An infinite chain with unequal bonds of HgS, with a cell of 10.5 bohr and model ions

The chain runs along x with period a = 10.5 bohr, and each cell holds Hg at (0, 0, 0) and S at (0.4, 0, 0), given as (x/a, y, z) with y and z in bohr. The atoms are clamped model ions, with Z = 2, r_c = 1 for Hg, and Z = 6, r_c = 0.8 for S. They repel as point charges, and attract an electron by −Z[erf(2r/r_c + 2) + erf(2r/r_c − 2)]/2r. Electrons, N = 8 per cell, move in all of three-dimensional space with kinetic energy p²/2 and repulsion 1/r (atomic units). Bound the ground-state energy per cell, e, in the limit of long periodic supercells. Then do the same for a second geometry (zigzag chain), with N = 8. That chain runs along x with period a = 7.9 bohr, and each cell holds Hg at (0, 1.2, 0) and S at (1/2, −1.2, 0), given as (x/a, y, z) with y and z in bohr.

Bounds are rounded outwards (lower ones down, upper ones up). Gaps, percentages and bounds on energy differences come from the printed numbers.

From below. Replace the repulsion by erf(r/s)/r with s = 1.6, which is smaller and has a positive Fourier transform. Its energy then lies above its tangent at any reference charge (Onsager). Neutralize each ion by Gaussian clouds ∝ exp(−r²/w²), with the charges Hg 2 (w = 3); S 6 (w = 1.6). The electrons become independent, and a cloud of charge q adds q erf(r/√(w² + s²))/r to its ion's potential, which makes it short-ranged:

r | 0.5 | 1 | 2 | 3 | 4
Hg | 0.34 | −0.35 | −0.40 | −0.14 | −0.048
S | 1.2 | −1.8 | −0.63 | −0.12 | −0.019

The constants per cell are −N/(s√π) = −2.821 for the electrons' self-energy, −7.827 for the clouds', and 0.360 from the leftover repulsions Σqq′ erfc(d/√(w² + w′² + s²))/d between sites at distance d. They come from these pairs, at unrounded d:

pair | d | number per cell | energy
Hg–S | 4.200 | 1 | 0.326
Hg–S | 6.300 | 1 | 0.034
others | – | – | 0.0004

Neumann walls can only lower the levels, so cut space at a centred tube of cross-section 12 × 12. Outside it the potential exceeds −0.0044, so nothing there lies below the Fermi level, −0.162. Each screened ion's potential is negative from the walls on, so adding its mirror images lowers the potential inside and makes it periodic. Those bands are certified with 4549 cosine and plane waves, where a Schur complement for the others costs 0.0067, and on 12 k-points, where concavity in k costs 0.0025. With both allowances they sum to at least −2.470, and the occupied ones, with all but the farthest waves' part of that complement, are:

band | parity | near k = 0 | sampled range | electrons | energy
1 | even in y, even in z | −0.663 | about −0.663 | 2 | −1.326
2 | even in y, even in z | −0.235 | −0.253 to −0.235 | 2 | −0.489
3 | even in y, odd in z | −0.164 | −0.164 to −0.162 | 2 | −0.326
4 | odd in y, even in z | −0.164 | −0.164 to −0.162 | 2 | −0.326
The energies total −2.467. Concavity, the farthest waves and rounding take off another 0.003.

From above. Take Bloch orbitals that vanish on the walls (3944 waves, periodic parts frozen around each of 4 k-points). Confining the electric field to the tube can only raise its energy (Thomson), which bounds the electrostatics by an Ewald sum over mirror images, whose cores only repel. The freezing damps exchange at separation r by no more than a factor 1 − (r/23)², and what lies beyond is negative and dropped.

trial state | kinetic | ions and Hartree ≤ | exchange ≤ | e ≤ | time
unpolarized | 3.635 | −11.891 | −2.241 | −10.49 | 2 s

The lower bound depends on the clouds as follows, each with its own s. The sums list the three constants in the order above, and gaps are relative to the trial state's exchange energy.

clouds | s | constants + bands | e ≥ | gap to −10.49, over 2.241 | time
points (w = 0) | 2.3 | −1.962 − 9.812 + 0.028 − 2.242 | −13.99 | 156% | 9 s
Hg 2 (w = 3); S 6 (w = 1.6) | 1.6 | −2.821 − 7.827 + 0.360 − 2.470 | −12.76 | 101% | 8 s
Hg 1 (w = 2.6) + 1 (w = 3.5); S 6 (w = 1.6) | 1.6 | −2.821 − 7.821 + 0.382 − 2.498 | −12.76 | 101% | 9 s

At fixed clouds, s trades two losses, measured here in the best trial state: the dropped repulsion erfc(r/s)/r, mirror images included, and the energy of the density's fluctuations about its mean.

s | dropped repulsion | fluctuations | constants + bands | e ≥
0.72 | 0.205 | 4.20 | −6.269 − 9.078 + 0.270 − 0.625 | −15.71
1.1 | 0.475 | 2.21 | −4.103 − 8.588 + 0.300 − 1.063 | −13.46
1.6 | 0.970 | 1.16 | −2.821 − 7.827 + 0.360 − 2.470 | −12.76
2 | 1.44 | 0.767 | −2.257 − 7.207 + 0.424 − 4.022 | −13.07
2.4 | 1.93 | 0.536 | −1.881 − 6.621 + 0.501 − 5.627 | −13.63

The walls can also be moved in. The spreads are the electrons' uncertified rms y and z.

tube | potential outside ≥ | e ≥ (Neumann) | spread | e ≤ (Dirichlet) | spread
7 × 7 | −0.14 | −13.00 | 1.38, 1.38 | −10.05 | 1.16, 1.16
10 × 10 | −0.018 | −12.78 | 1.35, 1.35 | −10.46 | 1.34, 1.34
12 × 12 | −0.0044 | −12.76 | 1.32, 1.32 | −10.49 | 1.38, 1.38

So −12.76 ≤ e ≤ −10.49, a gap of 0.284 per electron. Per cell it is 101% of the trial exchange energy and 22% of the upper bound's size. Narrowing the tube to 7 × 7 costs 0.24 below and 0.44 above. At s = 1.6 the two losses make up 42.7% and 51.1% of the gap, and the band sum's allowances 0.4%, which leaves 5.8% for the rest.

The second chain. With s = 1.6 and the clouds Hg 2 (w = 2.8); S 6 (w = 1.6), the pair terms include 0.360 from 2 Hg–S at 4.622 and 0.005 from 1 Hg–Hg at 7.900. In a tube of 14 × 12, the floor outside is −0.0039 and the bands fill to −0.155:

band | parity | near k = 0 | sampled range | electrons | energy
1 | even in z | −0.662 | −0.662 to −0.658 | 2 | −1.319
2 | even in z | −0.202 | −0.262 to −0.202 | 2 | −0.469
3 | even in z | −0.192 | −0.192 to −0.176 | 2 | −0.368
4 | odd in z | −0.166 | −0.166 to −0.155 | 2 | −0.321
The energies total −2.477. Concavity, the farthest waves and rounding take off another 0.004.

trial state | kinetic | ions and Hartree ≤ | exchange ≤ | e ≤ | time
unpolarized | 3.578 | −11.902 | −2.214 | −10.53 | 4 s

clouds | s | constants + bands | e ≥ | gap to −10.53, over 2.214 | time
points (w = 0) | 2.3 | −1.962 − 9.812 + 0.023 − 2.255 | −14.01 | 157% | 15 s
Hg 2 (w = 2.8); S 6 (w = 1.6) | 1.6 | −2.821 − 7.857 + 0.365 − 2.481 | −12.80 | 103% | 16 s
Hg 1 (w = 2.7) + 1 (w = 2.9); S 6 (w = 1.6) | 1.6 | −2.821 − 7.858 + 0.366 − 2.482 | −12.80 | 103% | 17 s

s | dropped repulsion | fluctuations | constants + bands | e ≥
0.72 | 0.200 | 4.23 | −6.269 − 9.114 + 0.252 − 0.578 | −15.71
1.1 | 0.464 | 2.23 | −4.103 − 8.622 + 0.289 − 1.019 | −13.46
1.6 | 0.953 | 1.18 | −2.821 − 7.857 + 0.365 − 2.481 | −12.80
2 | 1.42 | 0.781 | −2.257 − 7.234 + 0.448 − 4.050 | −13.10
2.4 | 1.92 | 0.548 | −1.881 − 6.645 + 0.551 − 5.683 | −13.66

tube | potential outside ≥ | e ≥ (Neumann) | spread | e ≤ (Dirichlet) | spread
9 × 7 | −0.13 | −12.98 | 1.74, 1.36 | −10.27 | 1.62, 1.19
12 × 10 | −0.015 | −12.81 | 1.69, 1.34 | −10.51 | 1.72, 1.34
14 × 12 | −0.0039 | −12.80 | 1.67, 1.32 | −10.53 | 1.74, 1.38

So −12.80 ≤ e ≤ −10.53, a gap of 0.284 per electron. Per formula unit, the second energy minus the first lies between −2.31 and 2.23, though the upper bounds alone differ by −0.04.